A Delsarte–Yudin test of an extended cyclic code of length 9 and dimension 5 over GF(3) as a ground state of 1/r⁴ on S¹⁷

N = 243 classical particles lie on the unit sphere in ℝ¹⁸, and r is the chord between two. The energy E sums 1/r⁴ over all 29403 pairs, and E₀ is its minimum. The candidate is the sequences of length 8 over GF(3) that obey the linear recurrence with characteristic polynomial z⁵ + z⁴ + z³ + 2z² + 1, each followed by its sum, with each symbol replaced by a vertex of an equilateral triangle centred at 0 and the whole vector normalized.

Bounds are rounded outwards (lower ones down, upper ones up). Unlike other decimals, differences from a bound (also as percentages) use its printed value, and shares of the slack are rounded so that they add up.

Words that differ in w places have the inner product 1 − (1/6)w. The code is linear, and listing it gives each word's partners as 36 at w = 4, 72 at w = 5, 24 at w = 6, 72 at w = 7, 36 at w = 8, 2 at w = 9.

With t = x·y = 1 − r²/2, a pair has f(t) = 1/(2 − 2t)². The zonal polynomials of S¹⁷ are P₁ = t, P₂ = (18t² − 1)/17, P₃ = (20t³ − 3t)/17, P₄ = (440t⁴ − 120t² + 3)/323, P₅ = (528t⁵ − 220t³ + 15t)/323, … Decimals are calculated from unrounded values, and then rounded.
t | partners n | f | P₂ | P₃ | P₄ | P₅
−1/2 | 2 | 1/9 | 7/34 | −1/17 | 1/646 | 7/646
−1/3 | 36 | 9/64 | 1/17 | 7/459 | −397/26163 | 79/26163
−1/6 | 72 | 9/49 | −1/34 | 11/459 | 1/52326 | −251/52326
0 | 24 | 1/4 | −1/17 | 0 | 3/323 | 0
1/6 | 72 | 9/25 | −1/34 | −11/459 | 1/52326 | 251/52326
1/3 | 36 | 9/16 | 1/17 | −7/459 | −397/26163 | −79/26163
So E/N = ½ Σ n f = 12467813/352800. The candidate's structure factors S_k = 1 + Σ n P_k are S₁ = 0, S₂ = 0, S₃ = 15/17, S₄ = 44/323, S₅ = 330/323, so it's a 2-design. Any configuration's S_k are sums of squares, and for h = Σ c_k P_k,
2E/N = 243c₀ − h(1) + Σ n (f − h) + Σ_(k≥1) c_k S_k.
A bound needs h ≤ f and c₁, c₂, … ≥ 0.

In an ideal 4-design, the 242 partners would have Σt = −1, Σt² = 25/2, Σt³ = −1, Σt⁴ = 41/40. Radau quadrature puts them at −1 and the roots of 460t² + 22t − 23, that is at −1, −0.2488, 0.201, with weights 0.39, 109.31, 132.3. Let h touch f nearby. The divided differences of f at −1, −1/4, −1/4, 1/5, 1/5 are
order 0: 1/16, 4/25, 4/25, 25/64, 25/64
order 1: 13/100, 32/125, 41/80, 125/128
order 2: 21/125, 57/100, 33/32
order 3: 67/200, 41/40
order 4: 23/40
Newton's products expand as
t + 1 = 1 + P₁
(t + 1)(t + 1/4) = 11/36 + (5/4) P₁ + (17/18) P₂
(t + 1)(t + 1/4)² = 7/48 + (57/80) P₁ + (17/12) P₂ + (17/20) P₃
(t + 1)(t + 1/4)²(t − 1/5) = 1/96 + (29/200) P₁ + (2669/5280) P₂ + (221/200) P₃ + (323/440) P₄
So h = 28673/96000 + (10593/16000) P₁ + 0.923908 P₂ + (7361/8000) P₃ + (7429/17600) P₄. The slack f − h = (1/40)(t + 1)(t + 1/4)²(t − 1/5)²(28 − 23t)/(1 − t)² is nonnegative on [−1, 1). Hence E₀/N ≥ (243c₀ − h(1))/2 = (243 × 28673/96000 − 5163/1600)/2, and
34.675 ≤ E₀/N ≤ 35.340.

These bounds differ by 0.665, which is 35% of the 1.89 saved over random positions. Of the slack, 1.0% comes from t = −1/2, 1.8% from t = −1/3, 2.5% from t = −1/6, 3.2% from t = 0, 1.1% from t = 1/6, 25.0% from t = 1/3, 61.1% from S₃ and 4.3% from S₄.

Lower degrees give 30.0 (degree 1, contacts at −0.004), 32.0 (degree 2, contacts at −1, 0.048) and 34.58 (degree 3, contacts at −0.268, 0.192).